The low levels of LiH₈¹⁰⁺ as a centred cube

Nucleus 1 (charge 3) is at the origin; nuclei 2–9 (charge 1) are 1.2 from the origin along (±1,±1,±1). They are held fixed. An electron in ℝ³, at distances r₁, …, r₉ from them, has H = −½Δ − 3/r₁ − 1/r₂ − … − 1/r₉ in atomic units. Which levels lie below −4.5, and in what order?

Bounds are rounded outwards (lower ones down, upper ones up). Gaps come from the printed bounds, as does the estimate's percentage error, which is rounded down.

The point group Oh makes the sites within {2–9} equivalent. Its 10 symmetry sectors are named here by a function that belongs to each, about the centroid, (s) being the invariant one; (x²−y²) is 2-fold, and (x,y,z) and (xy) are 3-fold. The second level of (s) is called 2(s). One s orbital on each of the 9 sites spans 2×(s), (x,y,z), (xy) and (xyz).

Charge 3 alone has shells at −9/2, −9/8 and −1/2, and the others add −6.67 at its site. First-order perturbation theory within each shell is uncertified, and its states needn't resemble the true ones. Matched to each sector's levels by rank, it puts 1(s) near −11.14, 1(x,y,z) near −6.173, 2(s) near −5.465, 1(xy) near −3.169 and 1(x²−y²) near −3.119.

By Birman–Schwinger, the levels below −(3)²/2 are as many as the eigenvalues above 3 of Σ ZᵢPᵢₙ/n, where Zᵢ is site i's charge and Pᵢₙ projects on its shell n of Sturmians (hydrogen orbitals with exponent 3) in the inner product of −½Δ + 4.5. Past shell N, replacing 1/n by 0 can only lower that count, and by 1/(N+1) only raise it. The larger count is finite once 11/(N+1) < 3, from N = 3 on. Interval arithmetic gives these numbers of levels in each sector, and of states in all:
N | (s) | (x,y,z) | (xy) | (x²−y²) | others | states | time
2 | ≥1 | ≥0 | ≥0 | ≥0 | ≥0 | ≥1 | 7 ms
3 | 1–4 | 1–3 | 0–2 | 0–1 | 0–2 | 4–25 | 20 ms
4 | 2–3 | 1–2 | 0–1 | 0–1 | 0–1 | 5–15 | 30 ms
6 | 2 | 1 | 1 | 1 | 0 | 10 | 40 ms
So exactly 10 states, not counting spin, lie below −4.5.

Moving the exponent from 3 until a count changes encloses each level E.
level | N=4 (40 ms) | N=8 (70 ms) | N=16 (1.4 s) | functions | last gap/(−E)
1(s) | [−11.9, −9.9] | [−11.24, −11.02] | [−11.168, −11.133] | 383 | 0.3%
2(s) | [−7.26, −4.88] | [−6.63, −6.44] | [−6.563, −6.533] | 383 | 0.5%
1(x,y,z) | [−7.25, −6.09] | [−7.129, −7.108] | [−7.1222, −7.1198] | 936 | 0.03%
1(xy) | [−5.71, −3.85] | [−5.394, −5.350] | [−5.3814, −5.3767] | 916 | 0.09%
1(x²−y²) | [−5.00, −3.49] | [−4.832, −4.820] | [−4.83047, −4.83014] | 573 | 0.007%
Of 9 pairs of levels in different sectors, these columns order 5, 9 and 9. N = 16 proves 1(s) < 1(x,y,z) < 2(s) < 1(xy) < 1(x²−y²).

The first excitation, to 1(x,y,z), costs between 4.01 and 4.05. Among the pairs of levels in different sectors that the first-order estimate orders, these bounds confirm 9 and reverse none. The estimate −3.169 for 1(xy) is at least 41% too high.

With all lengths times 2, N = 16 gives 1(s) in [−7.90, −7.74], 1(x,y,z) in [−4.4399, −4.4361], 2(s) in [−4.431, −4.383], 1(xy) in [−3.6900, −3.6825] and 1(x²−y²) in [−3.33190, −3.33143]. So these levels have the same order at both sizes.